Branching on symmetry in a 2-RDM bound: 10 electrons in 8 orbitals of 1,2,4-triazole with its N4–H8 bond stretched to 2.05 Å

1,2,4-triazole (C₂H₃N₃, SMILES c1nc[nH]n1, with its heavy atoms numbered from the left), with its N4–H8 bond stretched from 1.01 to 2.05 Å. Bond lengths in Å: C1–N2, C3–N4 1.35; N2–C3 1.31; N4–N5 1.34. We keep 10 electrons in 8 localized RHF/6-31G* orbitals, and freeze the other 26. Filled in the mean field: 1 = σ(N4–N5), 2 = σ(N4–H8), 3 = sp(N5), 4 = π(C3–N4), 5 = π(C1–N2–C3). Empty: 6 = π*(N2–C3–N4), 7 = σ*(N4–H8), 8 = σ*(N4–N5).

H = Σ h_pq E_pq + ½ Σ (pq|rs)(E_pq E_rs − δ_qr E_ps), where E_pq = a_p†a_q + b_p†b_q, and a and b annihilate up and down electrons. Our bounds are for this finite model, defined by these rounded integrals, with h_pq = h_qp, (pq|rs) = (qp|rs) = (rs|pq) and all others zero. Repulsion integrals under 15 were replaced by their mean field. All energies are in millihartree.
h11 = −5052, h22 = −3919, h33 = −3851, h44 = −4053, h55 = −2873, h66 = −2971, h77 = −3030, h88 = −3954, h12 = −366, h13 = −154, h17 = 247, h18 = −126, h23 = −45, h27 = −778, h28 = −151, h37 = 55, h38 = 220, h45 = −49, h46 = −466, h56 = 123, h78 = −50
(11|11) = 792, (11|22) = 429, (11|33) = 491, (11|44) = 510, (11|55) = 262, (11|66) = 350, (11|77) = 349, (11|88) = 728, (22|22) = 583, (22|33) = 264, (22|44) = 460, (22|55) = 202, (22|66) = 306, (22|77) = 479, (22|88) = 428, (33|33) = 756, (33|44) = 302, (33|55) = 215, (33|66) = 248, (33|77) = 234, (33|88) = 547, (44|44) = 549, (44|55) = 284, (44|66) = 397, (44|77) = 350, (44|88) = 494, (55|55) = 494, (55|66) = 415, (55|77) = 181, (55|88) = 256, (66|66) = 466, (66|77) = 249, (66|88) = 346, (77|77) = 526, (77|88) = 342, (88|88) = 736
(12|12) = 26, (13|13) = 25, (14|14) = 36, (17|17) = 22, (18|18) = 184, (24|24) = 50, (26|26) = 16, (27|27) = 154, (28|28) = 26, (38|38) = 44, (45|45) = 17, (46|46) = 84, (48|48) = 22, (56|56) = 95, (78|78) = 16
(11|12) = 68, (11|17) = −56, (11|27) = 121, (11|28) = 48, (11|38) = −54, (11|46) = 100, (11|56) = −21, (22|18) = 103, (22|27) = 125, (22|38) = −31, (22|46) = 109, (22|56) = −35, (33|12) = 33, (33|13) = 24, (33|17) = −31, (33|18) = −134, (33|27) = 45, (33|28) = 19, (33|37) = −55, (33|45) = −15, (33|46) = 26, (33|78) = 20, (44|12) = 32, (44|17) = −32, (44|18) = 103, (44|27) = 136, (44|28) = 16, (44|38) = −35, (44|46) = 99, (44|56) = −46, (44|78) = −18, (55|17) = −20, (55|27) = 34, (55|46) = −52, (55|56) = 66, (66|17) = −23, (66|18) = 45, (66|27) = 74, (66|38) = −16, (66|45) = 26, (66|46) = −23, (66|56) = −21, (77|17) = 25, (77|18) = 68, (77|37) = 25, (77|38) = −22, (77|46) = 70, (77|56) = −23, (88|12) = 55, (88|17) = −52, (88|18) = −19, (88|27) = 128, (88|28) = 38, (88|37) = −22, (88|38) = −37, (88|46) = 96, (88|56) = −20
(12|27) = 25, (12|28) = 23, (12|46) = 17, (13|18) = −20, (13|38) = −24, (14|24) = 23, (14|48) = 21, (14|68) = 18, (17|27) = −24, (18|27) = 51, (18|37) = 22, (18|46) = 51, (18|56) = −17, (18|78) = −22, (24|26) = 27, (24|47) = 19, (24|48) = 16, (27|46) = 50, (45|46) = −16, (45|56) = −31

We want a narrow window on the energy E of the lowest singlet. Does symmetry help more than further positivity conditions? The variational 2-RDM (two-electron reduced density matrix) lower bound, or bootstrap, is a semidefinite program. Its unknowns are the one- and two-body moments (expectation values), and it minimizes ⟨H⟩ under conditions that the true state meets. The moments that it finds, the minimizer, need not be those of any state. They can be taken real, and averaged over spin rotations and the changes of orbitals' signs that leave H unchanged. We start with the sum rules ⟨N⟩ = 10, ⟨E_pq N⟩ = 10⟨E_pq⟩ and ⟨S²⟩ = 0, and with ⟨O†O⟩ ≥ 0 for every O that removes two electrons (the P condition), adds two (Q) or moves one (G). Our plan from the start is to branch on a symmetry. In the first step we compare that with some cheap conditions, and then we set a target for the gap. At each later step we try further conditions, going on to larger ones, up to a limit, if none gains much. We shortlist them by their results, and from that list keep the cheapest that meets the target, or else the cheapest that gains at least half as much as the best.

For orbital 1, say, n1 = E11, m1 = 2 − n1, S1 is its spin, and z1, s1 and d1 project on zero, single and double occupation. A configuration lists the number of electrons in each orbital. The upper bound comes from a trial state, here the lowest singlet eigenvector, at −23034.873. Its main configurations, with their weights rounded down, are 22222000 92.3%, 20222020 3.4%, 22220200 0.92%, 02222002 0.54%, 11222020 0.48%, 21212110 0.43%. Numbers are computed in floating point unless they are called proved. Proved bounds are rounded outwards. Unproved energies and gains can be off by 1 in their last digit, as we round them so that they add up. Working uses the printed numbers, an expectation value given without working uses the unrounded moments, and a 0 may be a small number rounded.

Step 1. P, Q and G give −23044.114, which leaves a gap of 9.241. We show a few of the moments, rounded, in units of 10⁻⁴. We mostly pick ones that differ a lot from the trial state's, or that a test below depends on.
moment | meaning | trial state | minimizer
n7 | electrons in σ*(N4–H8) | 946 | 1415
m4n6 | holes in π(C3–N4) times electrons in π*(N2–C3–N4) | 249 | 613
m5n6 | holes in π(C1–N2–C3) times electrons in π*(N2–C3–N4) | 414 | 644
m5n7 | holes in π(C1–N2–C3) times electrons in σ*(N4–H8) | 27 | 593
S4·S7 | spin correlation of π(C3–N4) and σ*(N4–H8) | 0 | −181
E64² | a pair from π(C3–N4) to π*(N2–C3–N4) | −1294 | −1688
E62E74 | electrons from σ(N4–H8) to π*(N2–C3–N4) and from π(C3–N4) to σ*(N4–H8) | 632 | 1328
Against the trial state, the minimizer changes the terms of H that move no electrons by +15.65. Among the others, it saves most on moving two electrons from σ(N4–H8) and π(C3–N4) to π*(N2–C3–N4) and σ*(N4–H8) (−3.99), then a pair from π(C3–N4) to π*(N2–C3–N4) (−3.30), then a pair from π(C1–N2–C3) to π*(N2–C3–N4) (−2.80).
With K = n6 + n7 + n8 electrons excited, ⟨K(K − 1)⟩/⟨K⟩ would be 1 for double excitations alone. It is 1.05 in the trial state and 1.81 in the minimizer, whose excitations come in larger bunches.

To find the numbered tests, we scan thousands of simple inequalities at the minimizer, and pick a few that it breaks, favouring short ones with a large estimated gain. For contrast, we sometimes add one that it meets.

(1) An odd number of electrons in π(C3–N4), π(C1–N2–C3) and π*(N2–C3–N4) leaves a net spin. With Y = m4 + m5 − n6 − 1 and T = S4 + S5 + S6, Y + 2Tz is odd, so its square is at least 1, and averaging over rotations gives 3Y² + 4T² ≥ 3.
⟨Y²⟩ = ⟨1 − m4 − m5 + 3 n6 + 2 z4 + 2 z5 + 2 d6 + 2 m4m5 − 2 m4n6 − 2 m5n6⟩ = 10000 − 448 − 375 + 3(456) + 2(106) + 2(139) + 2(210) + 2(289) − 2(613) − 2(644) = 9519
⟨T²⟩ = ⟨¾ s4 + ¾ s5 + ¾ s6 + 2 S4·S5 + 2 S4·S6 + 2 S5·S6⟩ = ¾(235) + ¾(98) + ¾(36) + 2(25) + 2(−42) + 2(−6) ≈ 231
⟨3Y² + 4T² − 3⟩ = 3(9519) + 4(231) − 30000 = −519, which is impossible. The trial state gives 15.5.

Erdahl's T1 condition is ⟨O†O + OO†⟩ ≥ 0 for any sum O of products of three annihilators. The three-body terms cancel. T2 is like T1, but for products of a creator followed by two annihilators. T2′ extends T2 by letting each of its two squares add its own single annihilators, on any of the same orbitals, to O. Braces limit O to some orbitals. Three sets in braces give the orbitals for each of O's three factors. Doublet or quartet limits O to that spin. We can ask that a few orbitals have a positive reduced density matrix, with only the electron numbers and spins that the other orbitals can complete. Its higher moments are new unknowns, shared with any other condition on those orbitals.
A condition's cost is its number of Lagrange multipliers: one for an equation or inequality, and r(r + 1)/2 for each spin block with r rows, which makes 6304 for P, Q and G. Its least eigenvalue is that of its matrix at the current minimizer, in the moments' units, with a row for each distinct product of operators. Its gain is the rise in the bound when we add it and solve again. A density matrix has a row for each allowed state. Higher moments are chosen to make the least eigenvalue as large as possible, even where kept conditions share them.
To search for good orbitals for a type of condition, we estimate the gains of many choices, solve with up to three of the most promising, and list the best. Other candidates may just take the orbitals of a numbered test. In all we solve with 9 conditions, and list 6.
condition | cost | least eigenvalue | gain
(1) alone | 1 | – | 0.552
density matrix of {4,5,6} | 105 | −7.5 | 2.623
T1 on {2,4,5,6} | 220 | −68 | 1.991
quartet T2 on {2,4,5,6}†{2,5,6,7}{4,5,6,7} | 820 | −81 | 2.387
quartet T2 on {2,4,5,6,7} | 1275 | −89 | 2.538
T2′ on {2,4,5,6,7}†{5,6}{4,5,6} | 1395 | −106 | 1.764

Now consider symmetry. Every term of H changes the number of electrons in {4,5,6} by an even amount, so an eigenstate can be taken to have a definite parity there, which is that of the number of singly occupied orbitals.
{4,5,6} is even in the trial state, which requires four inequalities. The minimizer does worst on −s4 + s5 + s6 ≥ 0, with ⟨−s4 + s5 + s6⟩ = −235 + 98 + 36 = −101, which shows that it mixes in the other parity.

We can add the density matrix of such a set with both parities, or branch: solve once with only its even states and once with only its odd ones, and take the lower of the two bounds.
orbitals | both parities | even | odd | gain
{4,5,6} | −23041.491 | −23041.257 | −22971.807 | 2.857
As planned, we branch on {4,5,6}, which gains more than the best of the conditions above, though we put a low cap on their cost. The density matrix with both parities already gives 2.623 of that gain. Adding all of T1 instead would gain 5.265 at a cost of 15792. The odd branch is already above the trial state, so only the even one needs more work, and its gap is 6.384. We set a target of 0.7. From now on, a density matrix keeps only the states that can occur in that branch.

Step 2.
moment | meaning | trial state | minimizer
d8 | σ*(N4–N5) doubly occupied | 68 | 93
m5n7 | holes in π(C1–N2–C3) times electrons in σ*(N4–H8) | 27 | 470
n6n7 | electrons in π*(N2–C3–N4) times electrons in σ*(N4–H8) | 86 | 605
S6·S8 | spin correlation of π*(N2–C3–N4) and σ*(N4–N5) | −2 | −17
E62E74 | electrons from σ(N4–H8) to π*(N2–C3–N4) and from π(C3–N4) to σ*(N4–H8) | 632 | 915
⟨K(K − 1)⟩/⟨K⟩ is 1.99, against 1.05 in the trial state.

The negative eigenvalues of the whole T1 matrix, over spin orbitals, add up to −1540 in those units, with most weight on products of the orbitals 577 (12%), 128 (7%), 148 (7%) and 277 (6%). Those of T2 add up to −11447, led by 2†57 (5%), 7†26 (4%), 2†27 (2%) and 7†18 (2%).

(2) W = 3 S1·S8 + S6·S8 vanishes unless σ*(N4–N5) has an unpaired electron. If only orbital 1 has one too, W ≥ −9/4, and if only 6 has, W ≥ −¾. If both have, W is 1 in the quartet and −1 ± ½√7 in the doublets. So, rounding down, W ≥ −(19/8) s8.
⟨(19/8) s8 + 3 S1·S8 + S6·S8⟩ = (19/8)(37) + 3(−33) + (−17) ≈ −28.1, which is impossible. The trial state gives 10.2.

(3) The spin of σ(N4–N5) can couple to σ*(N4–N5) only while that holds one electron, and S1·S8 is −¾ in a singlet and ¼ in a triplet. So S1·S8 ≥ −¾ s8.
⟨¾ s8 + S1·S8⟩ = ¾(37) + (−33) = −5.25, which is impossible. The trial state gives 1.9. Mixing in 5.25/7.15 ≈ 73% of the trial state would repair it, so alone it can close at most that much of the gap.

We solve with 15 conditions, and list 10.
condition | cost | least eigenvalue | gain
(3) alone | 1 | – | 0.075
(3) for every choice of orbitals | 56 | – | 0.075
density matrix of {1,6,8} | 105 | −1.6 | 0.186
T1 on {1,2,3,8} | 220 | −17 | 0.402
(2) for every choice of orbitals | 336 | – | 0.104
T2 on {4,5,6}†{1,2,7}{1,2,7} | 423 | −85 | 0.498
density matrix of {2,4,6,7} | 868 | −2.0 | 1.148
T1 on {7,8}{1,2,3,7}{1,2,3,4,8} | 1264 | −26 | 0.847
quartet T2 on {1,2,3,7,8} | 1275 | −35 | 1.356
quartet T2 on {2,4,5,6,7} | 1275 | −66 | 0.666
We keep the density matrix of {2,4,6,7}, and the gap falls to 5.236.

Step 3.
moment | meaning | trial state | minimizer
d8 | σ*(N4–N5) doubly occupied | 68 | 92
m5n7 | holes in π(C1–N2–C3) times electrons in σ*(N4–H8) | 27 | 228
n7n8 | electrons in σ*(N4–H8) times electrons in σ*(N4–N5) | 40 | 215
S4·S8 | spin correlation of π(C3–N4) and σ*(N4–N5) | 1 | 12
E72E64 | electrons from σ(N4–H8) to σ*(N4–H8) and from π(C3–N4) to π*(N2–C3–N4) | −1292 | −1450
⟨K(K − 1)⟩/⟨K⟩ is 1.63, against 1.05 in the trial state.

The negative eigenvalues of T1 add up to −1328, led by 148 (9%), 128 (9%), 567 (8%) and 368 (7%). Those of T2 add up to −8118, led by 7†18 (3%), 6†18 (2%), 4†36 (2%) and 8†68 (2%).

(4) W = 3 S1·S8 − S4·S8 vanishes unless σ*(N4–N5) has an unpaired electron. If only orbital 1 has one too, W ≥ −9/4, and if only 4 has, W ≥ −¼. If both have, W is ½ in the quartet and −½ ± ½√13 in the doublets. So, rounding down, W ≥ −(19/8) s8.
⟨(19/8) s8 + 3 S1·S8 − S4·S8⟩ = (19/8)(39) + 3(−35) − 12 ≈ −24.4, which is impossible. The trial state gives 10.4.

We solve with 12 conditions, and list 7.
condition | cost | least eigenvalue | gain
density matrix of {1,4,8} | 105 | −1.0 | 0.219
(4) for every choice of orbitals | 336 | – | 0.089
T1 on {1,2}{7,8}{1,2,3,4} | 355 | −30 | 0.455
T2 on {3,7,8}†{7,8}{1,2,3} | 837 | −25 | 0.457
T1 on {1,2,3,7,8} | 875 | −28 | 0.979
density matrix of {1,2,7,8} | 902 | −0.94 | 1.115
quartet T2 on {1,2,3,7,8} | 1275 | −33 | 1.371
We keep T1 on {1,2,3,7,8}, and the gap falls to 4.257.

Step 4.
moment | meaning | trial state | minimizer
m1n8 | holes in σ(N4–N5) times electrons in σ*(N4–N5) | 287 | 322
m4n8 | holes in π(C3–N4) times electrons in σ*(N4–N5) | 32 | 183
m5n7 | holes in π(C1–N2–C3) times electrons in σ*(N4–H8) | 27 | 191
n6n8 | electrons in π*(N2–C3–N4) times electrons in σ*(N4–N5) | 34 | 198
E72E64 | electrons from σ(N4–H8) to σ*(N4–H8) and from π(C3–N4) to π*(N2–C3–N4) | −1292 | −1451
Against the trial state, the minimizer changes the terms of H that move no electrons by +8.59. Among the others, it saves most on moving two electrons from σ(N4–H8) and π(C3–N4) to π*(N2–C3–N4) and σ*(N4–H8) (−1.60), then an electron from σ(N4–N5) to σ(N4–H8) (−0.93), then a pair from π(C3–N4) to π*(N2–C3–N4) (−0.92).
⟨K(K − 1)⟩/⟨K⟩ is 1.52, against 1.05 in the trial state.

The negative eigenvalues of T1 add up to −975, led by 148 (11%), 567 (7%), 368 (6%) and 367 (5%). Those of T2 add up to −6346, led by 4†36 (3%), 6†48 (2%), 6†18 (2%) and 8†68 (2%).

(5) An odd number of electrons in σ(N4–N5), π(C3–N4) and σ*(N4–N5) leaves a net spin. With Y = m1 + m4 − n8 − 1 and T = S1 − S4 + S8, Y + 2Tz is odd, so 3Y² + 4T² ≥ 3.
⟨Y²⟩ = ⟨1 − m1 − m4 + 3 n8 + 2 z1 + 2 z4 + 2 d8 + 2 m1m4 − 2 m1n8 − 2 m4n8⟩ = 10000 − 252 − 219 + 3(223) + 2(71) + 2(70) + 2(88) + 2(83) − 2(322) − 2(183) = 9812
⟨T²⟩ = ⟨¾ s1 + ¾ s4 + ¾ s8 − 2 S1·S4 + 2 S1·S8 − 2 S4·S8⟩ = ¾(110) + ¾(79) + ¾(48) − 2(−14) + 2(−37) − 2(13) ≈ 106
⟨3Y² + 4T² − 3⟩ = 3(9812) + 4(106) − 30000 = −140, which is impossible. The trial state gives 199.

We solve with 26 conditions, and list 12. From a long list like this one we also drop some at random, but never the best of all.
condition | cost | least eigenvalue | gain
density matrix of {1,4,8} | 105 | −0.90 | 0.111
T1 on {4}{7,8}{1,2,3,8} | 148 | −26 | 0.223
(5) for every choice of orbitals | 168 | – | 0.035
T1 on {1,4,7,8} | 220 | −17 | 0.125
quartet T2 on {1,2,3,7,8} | 1275 | −9.1 | 0.509
T1 on {1,2,3,4,7,8} | 2695 | −29 | 0.693
T2 on {1,2,3,4,6,7,8}†{1,8}{3,4,8} | 3633 | −18 | 0.389
T1 on {1,2,3,4,5,7,8} | 6958 | −29 | 0.720
T1 on {1,3,8}{1,2,4,5,6,7,8}{2,3,4,5,6,7,8} | 9337 | −26 | 0.779
T2 on {2,4,6,8}†{1,2,3,4}{3,6,7,8} | 9580 | −31 | 0.530
all of T1 | 15792 | −37 | 1.306
T2′ on {1,2,4,7,8}†{1,2,6,7,8}{2,4,6,7,8} | 19503 | −44 | 1.554
We keep T1 on {1,3,8}{1,2,4,5,6,7,8}{2,3,4,5,6,7,8}, and the gap falls to 3.478.

Step 5.
moment | meaning | trial state | minimizer
m5n7 | holes in π(C1–N2–C3) times electrons in σ*(N4–H8) | 27 | 172
n6n7 | electrons in π*(N2–C3–N4) times electrons in σ*(N4–H8) | 86 | 250
n6n8 | electrons in π*(N2–C3–N4) times electrons in σ*(N4–N5) | 34 | 149
E21 | an electron from σ(N4–N5) to σ(N4–H8) | 225 | 246
E72E64 | electrons from σ(N4–H8) to σ*(N4–H8) and from π(C3–N4) to π*(N2–C3–N4) | −1292 | −1433
⟨K(K − 1)⟩/⟨K⟩ is 1.43, against 1.05 in the trial state.

The negative eigenvalues of T1 add up to −247, led by 567 (13%), 267 (8%), 568 (8%) and 277 (7%). Those of T2 add up to −2895, led by 2†27 (3%), 8†68 (2%), 4†36 (2%) and 8†18 (2%).

We solve with 8 conditions, and list 7.
condition | cost | least eigenvalue | gain
density matrices of {1,2,7,8} and {4,5,6,7} | 1161 | −1.3 | 0.741
quartet T2 on {1,2,4,6,7,8} | 4095 | −16 | 0.415
all of T1 | 15792 | −20 | 0.527
T2′ on {1,2,4,7,8}†{1,2,6,7,8}{2,4,6,7,8} | 19503 | −24 | 1.059
T2 on {2,3,4,5,6}†{1,4,5,6}{2,4,5,6,7,8} | 23205 | −16 | 0.364
quartet T2 | 25200 | −21 | 1.001
T2′ on {1,2,4,5,6,7,8}†{1,2,4,6}{2,4,5,6,7,8} | 49329 | −34 | 1.643
We keep T2′ on {1,2,4,7,8}†{1,2,6,7,8}{2,4,6,7,8}, and the gap falls to 2.419.

Step 6.
moment | meaning | trial state | minimizer
m2m5 | holes in σ(N4–H8) times holes in π(C1–N2–C3) | 25 | 100
m5n7 | holes in π(C1–N2–C3) times electrons in σ*(N4–H8) | 27 | 168
n6n7 | electrons in π*(N2–C3–N4) times electrons in σ*(N4–H8) | 86 | 229
E72 | an electron from σ(N4–H8) to σ*(N4–H8) | −702 | −681
E65² | a pair from π(C1–N2–C3) to π*(N2–C3–N4) | −1969 | −2058
⟨K(K − 1)⟩/⟨K⟩ is 1.28, against 1.05 in the trial state.

The negative eigenvalues of T1 add up to −74, led by 567 (28%), 277 (17%), 566 (8%) and 568 (7%). Those of T2 add up to −1318, led by 2†27 (3%), 5†56 (3%), 5†57 (3%) and 7†27 (2%).

(6) X = m1 + m3 − n8, or 4 less the electrons in σ(N4–N5), sp(N5) and σ*(N4–N5), takes integer values, so X² ≥ X.
⟨X⟩ = ⟨m1 + m3 − n8⟩ = 240 + 63 − 205 = 98
⟨X²⟩ = ⟨m1 + m3 + n8 + 2 z1 + 2 z3 + 2 d8 + 2 m1m3 − 2 m1n8 − 2 m3n8⟩ = 240 + 63 + 205 + 2(67) + 2(9) + 2(75) + 2(23) − 2(304) − 2(68) = 112
⟨½X(X − 1)⟩ = ½(112) − ½(98) = 7, so it holds. The trial state gives 11.8.

condition | cost | least eigenvalue | gain
all of T1 | 15792 | −8.5 | 0.197
quartet T2 | 25200 | −12 | 0.395
T2 on {1,2,3,4,5,6,7,8}†{5,6}{1,2,3,4,5,6,7,8} | 30660 | −39 | 0.556
T2′ on {1,2,4,5,6,7,8}†{1,2,4,6}{2,4,5,6,7,8} | 49329 | −31 | 0.625
We keep quartet T2, and the gap falls to 2.024.

We stop here, at our limit of six steps.

The bound falls short of the target. Without branching, the same additions and the density matrix of {4,5,6} with both parities would leave 2.157. For comparison, the even branch would leave 3.236 with all of T1 at a cost of 15792, or 0.265 with all of T2′ at a cost of 164856.

For the conditions that we kept, the Lagrange multipliers write H as a constant plus terms with nonnegative expectation values (a sum-of-squares certificate, too long to print). Rounding them and the trial state, checking in exact arithmetic and rounding the result outwards proves that the odd branch is at least −22971.808, and that −23036.898 ≤ E ≤ −23034.873.
Evaluating the certificate in the trial state shows where the remaining gap is, rounded so as to add up: 0.021 in P, 0.139 in Q, 0.762 in G, 0.081 in the density matrix of {4,5,6}, 0.076 in the density matrix of {2,4,6,7}, 0.032 in T1 on {1,2,3,7,8}, 0.162 in T1 on {1,3,8}{1,2,4,5,6,7,8}{2,3,4,5,6,7,8}, 0.306 in T2′ on {1,2,4,7,8}†{1,2,6,7,8}{2,4,6,7,8} and 0.445 in quartet T2.